Exactly solvable pieces for the spin-1/2 Heisenberg model on the line graph of the quartz net, J = (3/4, 1, −3/4)

Spins 1/2 sit on the infinite line graph of the quartz net (a site on each of its bonds, with two sites joined if those bonds meet). Its 3D cell has six sites (A1 to A6), and A6(1,0,1) is A6 shifted by (1,0,1) cells. Each cell's 18 bonds form three symmetry classes:
class 1, J₁ = 3/4: A1–A5, A1–A6(1,0,1), A2–A3, A2–A4, A3–A4(0,0,−1), A5–A6(1,0,0) (making chains)
class 2, J₂ = 1: A1–A4, A1–A4(1,1,0), A2–A5, A2–A5(−1,0,0), A3–A6, A3–A6(0,−1,0) (making chains)
class 3, J₃ = −3/4: A1–A2, A1–A3(1,1,1), A2–A6, A3–A5(−1,0,0), A4–A5, A4–A6(0,−1,1) (making chains)
H = Σ J Sᵢ·Sⱼ counts each bond once, with ħ = 1. Bound the ground-state energy per site, e.

Decimal bounds are rounded outwards (lower ones down, upper ones up). Gaps and percentages come from the printed numbers.

Let cₖ be the mean of ⟨S·S⟩ over class k. The classes have 1, 1 and 1 bonds per site, so e = (3/4)c₁ + c₂ − (3/4)c₃. An operator inequality on a small piece, averaged over its symmetry copies, constrains c₁, c₂ and c₃ in any state. Minimizing e under such constraints gives a lower bound. A piece's sites are numbered as listed, and a sum of spins shares its letter with its quantum number.

Single bonds allow −3/4 ≤ c₁, c₂, c₃ ≤ 1/4, so e ≥ −3/2, with the optimum c = (−3/4, −3/4, 1/4).

Stars.
(a) On the three-arm star {A1, A4, A5, A4(1,1,0)}, K = S₂+S₃+S₄ and T = S₁+K give S₁·K = (1/2)T(T+1) − (1/2)K(K+1) − 3/8, with minimum −5/4 at (K, T) = (3/2, 1) (next −3/4 at (1/2, 0), then 1/4 at (1/2, 1)). Its bonds 1–3 (class 1) and 1–2, 1–4 (class 2) give c₁ + 2c₂ ≥ −5/4, which the last optimum's −9/4 violates.
(b) On the four-arm star {A1, A4, A5, A4(1,1,0), A6(1,0,1)}, K = S₂+S₃+S₄+S₅ and T = S₁+K give S₁·K = (1/2)T(T+1) − (1/2)K(K+1) − 3/8, with minimum −3/2 at (K, T) = (2, 3/2) (next −1 at (1, 1/2), then 0 at (0, 1/2)). Its bonds 1–3, 1–5 (class 1) and 1–2, 1–4 (class 2) give 2c₁ + 2c₂ ≥ −3/2, which the last optimum's −3 violates.
By c₃ ≤ 1/4, (a) and (b), e = (3/4)(−c₃) + (1/4)(c₁ + 2c₂) + (1/4)(2c₁ + 2c₂) ≥ −3/16 − 5/16 − 3/8 = −7/8, now at c = (−1/4, −1/2, 1/4).

Simplices.
(c) On the triangle {A1, A2, A4}, T = S₁+S₂+S₃ gives S₁·S₂ + S₁·S₃ + S₂·S₃ = (1/2)T(T+1) − 9/8, with minimum −3/4 at T = 1/2 (next 3/4 at 3/2). Its bonds 2–3 (class 1), 1–3 (class 2) and 1–2 (class 3) give c₁ + c₂ + c₃ ≥ −3/4, which the last optimum's −1/2 satisfies.
They gain nothing, as c = (−1/4, −1/2, 1/4) still satisfies the one inequality kept for these pieces.

Complete multipartite pieces.
(d) On the square {A1, A2, A4, A5} (opposite corners first), K = S₁+S₂, L = S₃+S₄ and T = K+L give K·L = (1/2)T(T+1) − (1/2)L(L+1) − (1/2)K(K+1), with minimum −2 at (K, L, T) = (1, 1, 0) (next −1 at (1, 1, 1)). Its bonds 1–4, 2–3 (class 1) and 1–3, 2–4 (class 2) give 2c₁ + 2c₂ ≥ −2, which the last optimum's −3/2 satisfies.
They gain nothing, as c = (−1/4, −1/2, 1/4) still satisfies all 3 inequalities kept for these pieces. The others are 2c₁ + 2c₃ ≥ −2, from equal weights on the square {A1, A4, A2, A5} (opposite corners first); and 2c₂ + 2c₃ ≥ −2, from equal weights on the square {A1, A5, A2, A4} (opposite corners first).

Pieces with weighted inner bonds gain nothing, as c = (−1/4, −1/2, 1/4) still satisfies all 56 inequalities kept for these pieces, which aren't listed here.

Trial states give upper bounds.
Put A3, A4 and A5 down and A1, A2 and A6 up, reversing with each step along the third axis. Then 6 of 6, 6 of 6 and 0 of 6 bonds are antiparallel, so c = (−1/4, −1/4, 1/4) and e ≤ −5/8 = −0.625.
On each antiparallel bond, with i up and j down, now apply exp(−2iθ SˣᵢSʸⱼ), and write s = sin θ, u = cos θ. These gates commute, and a partner of spin S shortens a site's mean spin by u^(2S). Summing 2S over a site's partners gives m = 4. With g = uᵐ⁻¹, a gated bond's ⟨S·S⟩ is multiplied by gᵢgⱼ + s(gᵢ + gⱼ), and any other's by u^(2S) for each partner that its ends don't share:
  c₁ = −(1/4)u⁶ − (1/2)su³
  c₂ = −(1/4)u⁶ − (1/2)su³
  c₃ = (1/4)u⁴
At s = 0.22, c ≈ (−0.3175, −0.3175, 0.2264) and e ≤ −0.7254.

Each row keeps the pieces above it, except in the last column. Gaps run from the exact fractions above to the −0.7254 of the gated state, relative to its magnitude.
pieces added | inequalities kept for these pieces (the strongest for each left side) | e ≥ | gap | e ≥ from these and single bonds
single bonds | 6 | −1.5000 | 107% | −1.5000
stars | 16 | −0.8750 | 21% | −0.8750
simplices | 1 | −0.8750 | 21% | −1.1250
complete multipartite pieces | 3 | −0.8750 | 21% | −1.1250
pieces with weighted inner bonds | 56 | −0.8750 | 21% | −0.8750
The last column also rests on:
  2c₁ + 4c₂ + c₃ ≥ −9/4, from weights 2 (1–2, 1–3, 1–4) and 1 (3–4) on the tailed triangle {A1, A4(1,1,0), A4, A5}
  4c₁ + 4c₂ + 2c₃ ≥ −5/2, from weights 2 (1–2, 1–3, 1–4, 1–5) and 1 (2–3, 4–5) on the bow tie {A1, A4, A5, A4(1,1,0), A6(1,0,1)}
  for simplices, e = (1/4)c₂ + (3/2)(−c₃) + (3/4)(c₁ + c₂ + c₃) ≥ −3/16 − 3/8 − 9/16 = −9/8
  for complete multipartite pieces, e = (1/4)c₂ + (3/4)(−c₃) + (3/8)(2c₁ + 2c₂) ≥ −3/16 − 3/16 − 3/4 = −9/8
  for pieces with weighted inner bonds, e = (9/8)(−c₃) + (1/8)(2c₁ + 4c₂ + c₃) + (1/8)(4c₁ + 4c₂ + 2c₃) ≥ −9/32 − 9/32 − 5/16 = −7/8
Of the inequalities kept in all rows together, 68 aren't printed above, as no bound in the table needs them.

So −0.8750 ≤ e ≤ −0.7254. The gated state leaves slack 0.0236 in c₃ ≤ 1/4, 0.2975 in (a) and 0.2300 in (b). Multiplied by 3/4, 1/4 and 1/4, that is 12%, 50% and 38% of the gap of 0.1496. With e ≤ −0.7254, single bonds and the lettered inequalities force c₂ ≤ 0.025; c₃ ≥ 0.050.

Varying J₁ alone also uses:
  2c₂ ≥ −1, from equal weights on the two-arm star {A1, A4, A4(1,1,0)}
  2c₁ + c₂ ≥ −5/4, from equal weights on the three-arm star {A1, A4, A5, A6(1,0,1)}
The bound is then a broken line:
J₁ | optimal c | e ≥
0 to 1 | (−1/4, −1/2, 1/4) | −11/16 − (1/4)J₁
1 to 2 | (−1/2, −1/4, 1/4) | −7/16 − (1/2)J₁